Bazley's projection for a perturbed oscillator in four dimensions

(a) A particle in four dimensions has H = −∇² + V with V = V₀ + P, V₀ = r²/4 and P = 12/(r⁴ + 1) (ħ²/2m = 1). E₀ is its lowest energy. Bound E₀ from below using only matrix elements of 1/P.
(b) E₀ is its lowest energy with angular momentum ℓ = 1. The rest is as in (a).

Bounds are rounded outwards (lower ones down, upper ones up). Gaps and percentages come from the rounded numbers as printed.

(a) The ground state has no node, so work among radial states. Here ∇²ψ = ψ″ + 3ψ′/r, with weight r³.

With V₀ alone the levels are eₙ = (1/2)(4n + 4), so E₀ ≥ 2. As P > 0, Cauchy–Schwarz gives P ≥ Σ|φᵢ⟩(M⁻¹)ᵢⱼ⟨φⱼ| over the first few eigenfunctions, with Mᵢⱼ = (φᵢ, φⱼ/P). This leaves all other levels unmoved. Here 1/P = r⁴/12 + 1/12. In units of ‖φ₀‖², integrals are averages over e^(−r²/2), with ⟨rⁿ⁺²⟩/⟨rⁿ⟩ = n + 4.

Start with φ₀ = e^(−r²/4):
  M₀₀ = ⟨1/12 + r⁴/12⟩ = 1/12 + 2 = 25/12
The lowest level moves to 2 + 12/25 = 62/25, which is under e₁ = 4 and so bounds E₀.

Add φ₁ = (1 − r²/4)e^(−r²/4), of energy 4 and squared norm 1/2:
  M₀₁ = ⟨1/12 − r²/48 + r⁴/12 − r⁶/48⟩ = 1/12 − 1/12 + 2 − 4 = −2
  M₁₁ = ⟨1/12 − r²/24 + 17r⁴/192 − r⁶/24 + r⁸/192⟩ = 1/12 − 1/6 + 17/8 − 8 + 10 = 97/24
On this span the operator is diag(e) + M⁻¹diag(‖φ‖²) = [[3710/1273, 288/1273], [576/1273, 5392/1273]]. Its characteristic equation 1273E² − 9102E + 15584 = 0 has no root below 2.84, which is under e₂ = 6 and so bounds E₀.

Upper bound. Take ψ = (1 + r⁴)φ with φ = e^(−2r²/5), where the prefactor cancels the denominator of P. Averaging over the normalized φ², ⟨rⁿ⁺²⟩/⟨rⁿ⟩ = 5(n + 4)/8, so ⟨r²⟩ = 5/2, ⟨r⁴⟩ = 75/8, ⟨r⁶⟩ = 375/8, ⟨r⁸⟩ = 9375/32 and ⟨r¹⁰⟩ = 140625/64. Then
  norm = ⟨r⁸ + 2r⁴ + 1⟩ = 9375/32 + 75/4 + 1 = 10007/32
  kinetic = ⟨16r¹⁰/25 − 32r⁸/5 + 432r⁶/25 − 32r⁴/5 + 16r²/25⟩ = 5625/4 − 1875 + 810 − 60 + 8/5 = 5657/20
  potential = ⟨r¹⁰/4 + r⁶/2 + 12r⁴ + r²/4 + 12⟩ = 140625/256 + 375/16 + 225/2 + 5/8 + 12 = 178657/256
and E₀ ≤ (5657/20 + 178657/256)/(10007/32) < 3.137.

So 2.840 ≤ E₀ ≤ 3.137, a gap of 29% of the shift that P causes (1.03). Numerically (uncertified) E₀ ≈ 3.0308. On the same scale the lower bounds 2.000, 2.480 and 2.840 miss it by 100%, 53% and 19%, and the upper by 10%.

(b) Writing ψ = rYf(r), with Y a spherical harmonic, makes f a radial function in 6 dimensions, with ∇²f = f″ + 5f′/r and weight r⁵.

With V₀ alone the levels are eₙ = (1/2)(4n + 6), so E₀ ≥ 3. Here 1/P = r⁴/12 + 1/12. In units of ‖φ₀‖², integrals are averages over e^(−r²/2), with ⟨rⁿ⁺²⟩/⟨rⁿ⟩ = n + 6.

Start with φ₀ = e^(−r²/4):
  M₀₀ = ⟨1/12 + r⁴/12⟩ = 1/12 + 4 = 49/12
The lowest level moves to 3 + 12/49 = 159/49, which is under e₁ = 5 and so bounds E₀.

Add φ₁ = (1 − r²/6)e^(−r²/4), of energy 5 and squared norm 1/3:
  M₀₁ = ⟨1/12 − r²/72 + r⁴/12 − r⁶/72⟩ = 1/12 − 1/12 + 4 − 20/3 = −8/3
  M₁₁ = ⟨1/12 − r²/36 + 37r⁴/432 − r⁶/36 + r⁸/432⟩ = 1/12 − 1/6 + 37/9 − 40/3 + 40/3 = 145/36
On this span the operator is diag(e) + M⁻¹diag(‖φ‖²) = [[13839/4033, 384/4033], [1152/4033, 20753/4033]]. Its characteristic equation 4033E² − 34592E + 71103 = 0 has no root below 3.41, which is under e₂ = 7 and so bounds E₀.

Upper bound. Take f = (1 + r⁴)φ with φ = e^(−r²/2), where the prefactor cancels the denominator of P. Averaging over the normalized φ², ⟨rⁿ⁺²⟩/⟨rⁿ⟩ = (n + 6)/2, so ⟨r²⟩ = 3, ⟨r⁴⟩ = 12, ⟨r⁶⟩ = 60, ⟨r⁸⟩ = 360 and ⟨r¹⁰⟩ = 2520. Then
  norm = ⟨r⁸ + 2r⁴ + 1⟩ = 360 + 24 + 1 = 385
  kinetic = ⟨r¹⁰ − 8r⁸ + 18r⁶ − 8r⁴ + r²⟩ = 2520 − 2880 + 1080 − 96 + 3 = 627
  potential = ⟨r¹⁰/4 + r⁶/2 + 12r⁴ + r²/4 + 12⟩ = 630 + 30 + 144 + 3/4 + 12 = 3267/4
and E₀ ≤ (627 + 3267/4)/385 = 15/4 = 3.75.

So 3.410 ≤ E₀ ≤ 3.750, a gap of 59% of the shift that P causes (0.579). Numerically (uncertified) E₀ ≈ 3.5793. On the same scale the lower bounds 3.000, 3.244 and 3.410 miss it by 100%, 58% and 29%, and the upper by 29%.